A renormalized lower bound for the spin-½ XY chain

Each site n ∈ ℤ has a spin Sₙ of length ½ (ħ = 1), and

H = Σₙ [SˣₙSˣₙ₊₁ + 0.75 SʸₙSʸₙ₊₁].

Bound the ground-state energy per site, e, by consistent marginals that a matrix-product tensor compresses.

Bounds are rounded outwards (lower ones down, upper ones up). Gaps come from the printed numbers.

Turning every second spin by π about y makes the summand −SˣₙSˣₙ₊₁ + 0.75 SʸₙSʸₙ₊₁, and all below is in that frame. Take the matrix-product state with A(↑) = [[7, −3], [−3, −1]] and A(↓) = [[7, 3], [3, −1]]. On the entries 11, 12, 22 of a symmetric M, its transfer map M → ΣAMAᵀ is [[98, 0, 18], [0, 4, 0], [18, 0, 2]], with leading eigenvalue 50 + 6√73 ≈ 101.26. Contracting with the fixed point [[0.847, 0], [0, 0.153]] (shown rounded) on both sides gives ⟨SˣₙSˣₙ₊₁⟩ = 0.2192 and ⟨SʸₙSʸₙ₊₁⟩ = −0.0876, so e ≤ −0.2849. Bond dimension χ = 48 gives e ≤ −0.28661. The best product state found has −0.25000, which puts the correlation energy at about 0.03661. Gaps to −0.28661, in brackets below, are fractions of that.

Minimizing the energy over density matrices of a window whose left and right marginals agree gives e ≥ −0.438 on 2 sites (414%), −0.313 on 3 (72%), −0.313 on 4 (72%), −0.2961 on 5 (26%), −0.2961 on 6 (26%), −0.2911 on 7 (12%) and −0.2911 on 8 (12%), the last in 11 s.

Beyond six sites, keep only ω = (1⊗W⊗1)ρ(1⊗W⊗1)ᵀ, of side 4χ², where W sends the inner spins to the product of their matrices: ↑↑ → [[58, −18], [−18, 10]], ↑↓ → [[40, 24], [−24, −8]], ↓↑ → [[40, −24], [24, −8]], ↓↓ → [[58, 18], [18, 10]], and so on. If R and L multiply in one more spin's matrix on the right and on the left, the next length's ω′ ⪰ 0 has tr_right ω′ = (1⊗R)ω(1⊗R)ᵀ and tr_left ω′ = (L⊗1)ω(L⊗1)ᵀ. The state is also averaged over the rotation by π about z and the rotation by π about x, which the six-site ρ must respect. The true state meets all these conditions whatever the tensor, so each entry below is a lower bound on e. A column ends when it stalls, closes the gap or reaches a preset length.

sites | side of ρ | the tensor above | a χ = 3 tensor with energy −0.28640 | a χ = 4 tensor with energy −0.28654
8 | 256 | −0.2911 (12%), 0.1 s | −0.2911 (12%), 0.3 s | −0.2911 (12%), 3 s
12 | 4096 | −0.2894 (7.6%), 0.2 s | −0.2880 (3.8%), 1 s | −0.2880 (3.8%), 12 s
16 | 65536 | −0.2893 (7.3%), 0.3 s | −0.28730 (1.9%), 2 s | −0.28712 (1.4%), 22 s
24 | 2²⁴ | −0.2893 (7.3%), 0.5 s | −0.28708 (1.3%), 4 s | −0.28683 (0.60%), 36 s
32 | 2³² | not run | −0.28706 (1.2%), 6 s | not run

Compression leaves a gap of 0.00022 at best in this table, 20 times smaller than the 0.00449 of eight full sites. A random χ = 2 tensor gives −0.2892 (7.1%) on 12 sites, which beats the tensor above there. Altogether −0.28683 ≤ e ≤ −0.28661. The lower bound comes from the table's entry for 24 sites and χ = 4, and the upper from the state with χ = 48, by separate certificates that are not printed.

uncertified mean, in the turned frame | optimum on 24 sites, χ = 4 | a trial state of large χ
SˣₙSˣₙ₊₁ | 0.2085 | 0.2098
SʸₙSʸₙ₊₁ | −0.1045 | −0.1024